Weighted cluster bounds for the spinless t–V model on the Tasaki square lattice at n = 1/2

Spinless fermions move on an infinite two-dimensional lattice with sites A, B and C in each cell. Each cell's bonds, with the far end's cell offset in brackets, are of two types:
  α (base): A–A(1,0), A–A(0,1), with t = 1
  β (teeth): A–B, A–C, B–A(1,0), C–A(0,1), with t = 2
Coordination numbers are 8 for A, and 2 for B and C.

  H = Σ_bonds [−t T_ij + V q_i q_j],

with T_ij = c†_i c_j + h.c. and q_i = n_i − ½. Here V = 6. There are n = 1/2 fermions per site, or 3/2 per cell, and e is the ground-state energy per site. How well do clusters of 2 to 14 sites bound e from below?

Bounds are rounded outwards (lower ones down, upper ones up), and a tiny safety margin can shift even round values. Unless stated otherwise, gaps and percentages come from the printed numbers.

Single bonds. First write H as a sum of two-site operators h.
  α, 2 per cell (1 = A, 2 = A): h = −T_12 + 6 q_1 q_2. With N = 0 to 2 fermions the lowest levels are 1.5, −2.5 and 1.5.
  β, 4 per cell (1 = A, 2 = B): h = −2 T_12 + 6 q_1 q_2. The levels are 1.5, −3.5 and 1.5.
The minima add, so e ≥ [2 × (−2.5) + 4 × (−3.5)]/3 ≥ −6.3334.

Upper bounds come from trial states. Uncorrelated sites, filled at random, have energy 0. A Hartree–Fock state in a tripled cell (densities that differ by up to 0.74 on equivalent sites) gives e ≤ −1.9110. Separate strips holding 8/9 of the bonds, in matrix-product states of bond dimension 120, give e ≤ −1.9200. Large domains of trial states with densities 1/3 and 2/3 give e ≤ −2.0041. A gap is the distance from a lower bound to −2.0041, relative to the energy 2.0041 gained over the uncorrelated sites.

Anderson's clusters. Averaging a ground state over the lattice's symmetries keeps its energy and gives equivalent terms equal means. The equivalent sites are B ~ C. So if a cluster operator h has the same total coefficient, for each type of term, as one cell of H − μ Σ q_i, then 3e = ⟨h⟩, which is at least the lowest level λ of h over all sectors of particle number. Each bound has its own best μ, and a cluster's means refer to a mixture of the lowest states of h with the right density. The table gives the lower bound on e when each total is shared equally, and when the shares are optimized. Sites are named by position, so B10 is site B of cell (1,0).
row | sites | shape | bonds | largest sector | equal weights | optimized | gap | seconds
(a) | A00 B00 A10 | triangle | 1α 2β | 3 | −3.0001 | −3.0001 | 50% | <0.1
(b) | A00 B00 C00 A01 | triangle, one dangling site | 1α 3β | 6 | −3.3479 | −2.8861 | 44% | <0.1
(c) | A00 B00 C00 A01 A10 | two triangles | 2α 4β | 10 | −2.9655 | −2.8091 | 40% | <0.1
(d) | A00 B00 A01 B01 A10 A11 | two triangles, 4-ring | 4α 4β | 20 | −3.3501 | −2.9813 | 49% | <0.1
(e) | A01 B01 A10 C10 A11 B11 | two triangles, one dangling site | 2α 5β | 20 | −3.0236 | −2.4497 | 22% | 0.1
(f) | A00 B00 C00 A01 B01 A10 A11 | three triangles, 4-ring | 4α 6β | 35 | −2.9149 | −2.7499 | 37% | 0.1
(g) | A01 B01 A10 C10 A11 B11 A21 | three triangles | 3α 6β | 35 | −2.9149 | −2.4265 | 21% | 0.1
(h) | A00 B00 C00 A01 B01 A10 C10 A11 | four triangles, 4-ring | 4α 8β | 70 | −2.6794 | −2.6794 | 34% | <0.1
(i) | A01 B01 A10 C10 A11 B11 C11 A12 | three triangles, one dangling site | 3α 7β | 70 | −2.8909 | −2.1929 | 9.4% | 0.1
(j) | A00 B00 C00 A01 B01 C01 A10 C10 A11 | four triangles, 4-ring, one dangling site | 4α 9β | 126 | −2.6158 | −2.4323 | 21% | 0.4
(k) | A01 B01 A10 C10 A11 B11 C11 A12 A21 | four triangles | 4α 8β | 126 | −2.8709 | −2.1789 | 8.7% | 0.1
(l) | A00 B00 C00 A01 B01 C01 A02 A10 C10 A11 | five triangles, 4-ring | 5α 10β | 252 | −2.6748 | −2.4012 | 20% | 0.7
(m) | A01 B01 C01 A10 C10 A11 B11 C11 A12 A21 | four triangles, one dangling site | 4α 9β | 252 | −2.8568 | −2.1712 | 8.3% | 0.5
(n) | A00 B00 C00 A01 B01 C01 A02 A10 C10 A11 C11 A12 | six triangles, two 4-rings | 7α 12β | 924 | −2.6811 | −2.3528 | 17% | 2
(o) | A01 B01 C01 A02 B02 A10 C10 A11 B11 C11 A12 A21 | six triangles, 4-ring | 6α 12β | 924 | −2.6683 | −2.1635 | 8.0% | 2
(p) | A00 B00 C00 A01 B01 C01 A02 B02 A10 C10 A11 B11 C11 A12 | seven triangles, two 4-rings, one dangling site | 7α 15β | 3432 | −2.4665 | −2.1673 | 8.1% | 11
(q) | A00 B00 C00 A01 B01 C01 A02 A10 C10 A11 B11 C11 A12 A21 | seven triangles, two 4-rings | 8α 14β | 3432 | −2.6741 | −2.1542 | 7.5% | 31
With equal weights (b), (d), (e), (k), (l), (m), (n), (o) and (q) each lose to some smaller cluster. Optimized, (e) with 6 sites beats every equal-weight row. At equal size, optimized (e) beats (d), (g) beats (f), (i) beats (h), (k) beats (j), (m) beats (l) and (o) beats (n) despite having fewer bonds.

Number the sites as listed, from 1. Row (b) has bonds α 14, β 12 13 34. Its optimized weights, at μ = 0.2, round to
  h = −2 T_14 − 3.35 T_12 − 2.97 T_13 − 1.68 T_34 + 12 q_1 q_4 + 0.73 q_1 q_2 + 14.83 q_1 q_3 + 8.44 q_3 q_4 + 0.01 q_1 − 0.21 q_4 + 1.77 q_2 − 2.17 q_3.
With 0, 1, 2, … fermions the lowest levels are about 9.30, −8.664, −8.660, −7.48, 8.70. The proved minimum gives e ≥ −8.6639/3 ≥ −2.8880. A separate certificate, not shown, has less rounded coefficients, and its own minimum over all particle numbers gives −2.8861.

Row (c) has bonds α 14 15, β 12 13 25 34. Its optimized weights, at μ = 0.77, round to
  h = −2(T_14 + T_15)/2 − 6.17(T_12 + T_13)/2 − 1.83(T_25 + T_34)/2 + 12(q_1 q_4 + q_1 q_5)/2 + 14.44(q_1 q_2 + q_1 q_3)/2 + 9.56(q_2 q_5 + q_3 q_4)/2 + 0.56 q_1 − 1.33(q_4 + q_5)/2 − 1.54(q_2 + q_3)/2.
The levels are about 10.15, −5.13, −8.427, −8.427, −7.85, 7.84. The proved minimum gives e ≥ −8.4273/3 = −2.8091.

Row (e) has bonds α 15 35, β 12 25 34 45 56. Its optimized weights, at μ = −0.04, round to
  h = −2(T_15 + T_35)/2 − 0.16(T_12 + T_34)/2 − 4.53(T_25 + T_45)/2 − 3.31 T_56 + 12(q_1 q_5 + q_3 q_5)/2 + 6.99(q_1 q_2 + q_3 q_4)/2 + 15.86(q_2 q_5 + q_4 q_5)/2 + 1.15 q_5 q_6 − 0.05(q_1 + q_3)/2 + 0.09 q_5 − 0.37(q_2 + q_4)/2 + 0.45 q_6.
The levels are about 8.94, −7.324, −7.344, −7.353, −7.18, −7.355, 9.06. The proved minimum gives e ≥ −7.3548/3 = −2.4516. A separate certificate with less rounded coefficients gives −2.4497.

Row (k) has bonds α 15 35 58 59, β 12 25 34 45 56 57 69 78. In its certificate, at μ = −0.09, h is the sum over rows of the coefficient times the average of the operators.
operators | equal share | mean at equal shares (uncertified) | optimized coefficient, rounded
T_ij on β bonds, total −8:
  T_12, T_34, T_69, T_78 | 1/2 | 0.87 | −0.2
  T_25, T_45, T_56, T_57 | 1/2 | 0.40 | −7.8
q_i q_j on β bonds, total 24:
  q_1 q_2, q_3 q_4, q_6 q_9, q_7 q_8 | 1/2 | −0.20 | 7.5
  q_2 q_5, q_4 q_5, q_5 q_6, q_5 q_7 | 1/2 | −0.05 | 16.5
q_i on A, total 0.09:
  q_1, q_3, q_8, q_9 | 4/5 | −0.17 | −0.05
  q_5 | 1/5 | −0.14 | 0.14
The terms that leave no choice add −2(T_15 + T_35 + T_58 + T_59)/4 + 12(q_1 q_5 + q_3 q_5 + q_5 q_8 + q_5 q_9)/4 + 0.18(q_2 + q_4 + q_6 + q_7)/4.
The levels are about 8.86, −6.546, −6.30, −6.22, −6.536, −6.538, −6.10, −6.25, −6.533, 9.13. The proved minimum gives e ≥ −6.5458/3 ≥ −2.1820. A separate certificate with less rounded coefficients gives −2.1789. Equal weights let ⟨T_12⟩ exceed ⟨T_25⟩ by 0.47, and the optimum brings both to about 0.44.

Reweighting (k) gains 0.6920, or 80% of its gap at equal weights. By the unrounded bounds of separate runs, reweighting only T_ij gives 74% of that gain, only q_i q_j gives 48% and only q_i gives under 1%. Reweighting all but T_ij gives 48%, all but q_i q_j gives 75% and all but q_i gives 98%.

The gap 0.1748 of (k) splits among the terms of H by the difference of their uncertified means:
term | coefficient per site | mean in the bound | in the best trial state | part of the gap
T_ij on α bonds | −2/3 | 0.1143 | 0.0613 | 0.0353
T_ij on β bonds | −8/3 | 0.4397 | 0.4309 | 0.0235
q_i q_j on α bonds | 4 | −0.0258 | 0.0456 | 0.2856
q_i q_j on β bonds | 8 | −0.1034 | −0.1246 | −0.1696

Result: −2.1542 ≤ e ≤ −2.0041, a gap of 7.5%. The lower bound comes from row (q), by a separate certificate that is not shown. The best single-domain mean-field energy found, −1.9110, is too high by 0.0931 to 0.2432.